Twelve spin-polarized electrons on Haldane's sphere at 2l = 33 with V₁ and V₃ repulsion

N = 12 spin-polarized electrons share the 34 orbitals of one Landau level on a sphere, a finite shell with l = 33/2. That is the value 2l = 3 N − 3 of Laughlin's ν = 1/3 state. With n_m the number of pairs of angular momentum 2l − m (m odd), and Haldane's pseudopotentials V_m as coefficients,
H = n₁ + n₃.
Bound the ground-state energy E.

Bounds are rounded outwards (lower ones down, upper ones up), and the certificate's constant down. Gaps come from the printed numbers, and the shares of the excess are rounded to sum to 100%.

The 17 numbers n_m ≥ 0 sum to 66. Spread evenly over the pair states they give 14.82, the mean energy of all 5.5×10⁸ states. The occupations 1100000000000111111110000000000011 of the L_z orbitals give E ≤ 9.53. An unrestricted determinant (0.2 s) gives E ≤ 8.68. Gaps to the best upper bound are given as shares of the 6.14 gained below that mean.

Minimizing ⟨H⟩ over mean n_m, under conditions that every state obeys, bounds E from below. The rank-k density multipole has the square G_k = 12 + 2 Σ R_k(m) n_m ≥ 0, where the 6j symbol in R_k(m) = 34(−1)^m{33/2 33/2 33−m; 33/2 33/2 k} makes it a polynomial in x = (33 − m)(34 − m)/577.5 − 1: R₁ = x, R₂ = (1155 x² + 2 x − 385)/768.
The G_k with k ≤ 3 leave the bound at the trivial 0.
With G₁, …, G₄ alone, the minimum 1.28 has n₁ ≈ 1.29, n₅ ≈ 30.19, n₁₅ ≈ 12.28, n₁₇ ≈ 16.84 and n₃₃ ≈ 5.41, where R₄ ≈ −0.118, −0.139, −0.122, −0.330, 1.000 and G₁ = G₂ = G₃ = G₄ = 0. Dually, with rounded multipliers, every V_m ≥ 0.1797 + 0.5089 R₁ + 0.6193 R₂ + 0.4624 R₃ + 0.1723 R₄, and Σ R_k n_m ≥ −6, so E ≥ 66·0.1797 − 6·1.7629 ≥ 1.28.
With G₁, …, G₈ alone, the minimum 1.35 has n₁ ≈ 1.35, n₅ ≈ 29.91, n₁₅ ≈ 19.58, n₁₇ ≈ 2.46, n₁₉ ≈ 6.28, n₂₁ ≈ 1.59 and n₃₃ ≈ 4.82, where R₈ ≈ −0.396, −0.233, −0.278, −0.020, 0.279, 0.276, 1.000 and G₁ = G₂ = G₃ = G₄ = G₇ = G₈ = 0. Dually, again with rounded multipliers, every V_m ≥ 0.1872 + 0.5134 R₁ + 0.6349 R₂ + 0.4688 R₃ + 0.1680 R₄ + 0.0288 R₇ + 0.0207 R₈, so E ≥ 66·0.1872 − 6·1.8346 ≥ 1.34.
With G₁, …, G₁₀ alone, the minimum 1.45 has n₁ ≈ 1.46, n₅ ≈ 29.38, n₁₁ ≈ 1.56, n₁₃ ≈ 5.59, n₁₇ ≈ 21.61, n₁₉ ≈ 0.826, n₂₉ ≈ 2.20 and n₃₁ ≈ 3.38, where R₉ ≈ −0.305, −0.274, −0.220, −0.177, 0.260, −0.047, 0.082, −0.568 and G₁ = G₂ = G₃ = G₄ = G₇ = G₈ = G₉ = 0.
Each row gives the bound, and the multipole that its minimum violates most, both from unrounded n_m.
conditions | E ≥ | gap | worst multipole | time
G_k, k ≤ 3 | 0.00 | 141% | G₄ = −21 | 2 ms
G_k, k ≤ 4 | 1.28 | 121% | G₁₇ = −19 | 4 ms
G_k, k ≤ 5 | 1.28 | 121% | G₁₇ = −19 | 3 ms
G_k, k ≤ 6 | 1.28 | 121% | G₁₇ = −19 | 3 ms
G_k, k ≤ 8 | 1.35 | 119% | G₁₅ = −17 | 4 ms
G_k, k ≤ 10 | 1.45 | 118% | G₁₆ = −14 | 6 ms
G_k, k ≤ 12 | 1.45 | 118% | G₁₆ = −14 | 7 ms
G_k, k ≤ 16 | 1.48 | 117% | G₁₇ = −18 | 20 ms
G_k, k ≤ 20 | 1.96 | 109% | all ≥ 0 | 40 ms

A rounded certificate for the full linear program subtracts
0.2727 G₁ + 0.2868 G₂ + 0.1894 G₃ + 0.0654 G₄ + 0.016 G₇ + 0.0236 G₈ + 0.0059 G₉ + 0.0299 G₁₅ + 0.0574 G₁₆ + 0.0654 G₁₇ + 0.0426 G₁₈ + 0.0079 G₁₉
from H, leaving the constant −12.7560 and pair energies ≥ 0.2228. So E ≥ 66·0.2228 − 12.7560 ≥ 1.94. The best trial state's excess of 6.74 over that sits, by unrounded values, in G₄ (26%), n₃ (21%), G₁₇ (9%), G₃ (8%), G₁₆ (8%) and G₂ (8%), with the other 20% in smaller terms. The unrounded certificate, which isn't printed, proves the stronger 1.96.

For cubic O, O†O + OO† has no three-body part, so it constrains the n_m too. Its positivity for O = a†a†a† (T1: 45 blocks up to 6×6, 90 ms) gives 1.97 (gap 109%). Adding O = a†a†a (T2: 49 blocks up to 17×17, 0.3 s) gives 4.89 (gap 62%). In all, 4.89 ≤ E ≤ 8.68, with the lower bound from the run with T2, whose own certificate isn't printed.

The mean n_m for m ≤ 19 at each optimum, and the structure factor from all the unrounded n_m (uncertified):
m | x | spread evenly | linear program | + T1, T2 | best trial
1 | 0.83 | 7.65 | 1.96 | 4.47 | 6.27
3 | 0.61 | 7.18 | 0 | 0.43 | 2.40
5 | 0.41 | 6.71 | 25.00 | 15.63 | 6.12
7 | 0.22 | 6.24 | 5.37 | 6.76 | 8.29
9 | 0.04 | 5.76 | 0.80 | 7.95 | 9.26
11 | −0.12 | 5.29 | 0.03 | 4.29 | 8.24
13 | −0.27 | 4.82 | 2.93 | 1.13 | 5.84
15 | −0.41 | 4.35 | 8.99 | 3.27 | 3.97
17 | −0.53 | 3.88 | 5.52 | 5.12 | 2.40
19 | −0.64 | 3.41 | 8.50 | 4.10 | 1.33
G_k/12 for k = 1, …, 12, linear program: 0, 0, 0, 0, 1.67, 3.30, 0, 0, 0, 0.91, 1.60, 1.91.
+ T1, T2: 0.02, 0.11, 0.24, 0.56, 2.27, 0.81, 0.50, 0.34, 0.41, 0.66, 1.06, 1.77.
Best trial: 0.06, 0.15, 0.25, 2.23, 0.42, 0.53, 0.54, 0.61, 0.67, 0.78, 0.81, 0.96.

Adding ⟨H⟩ ≤ 8.69 (just above the upper bound) and extremizing each quantity proves that every ground state has 0.94 ≤ ⟨n₁⟩ ≤ 8.12, ⟨n₃⟩ ≤ 7.75, 1.63 ≤ ⟨G₄⟩ ≤ 33.01 and G₁ ≤ 11.4. As L(L + 1) = 288.75 G₁, its angular momentum is L ≤ 56, out of a possible 132.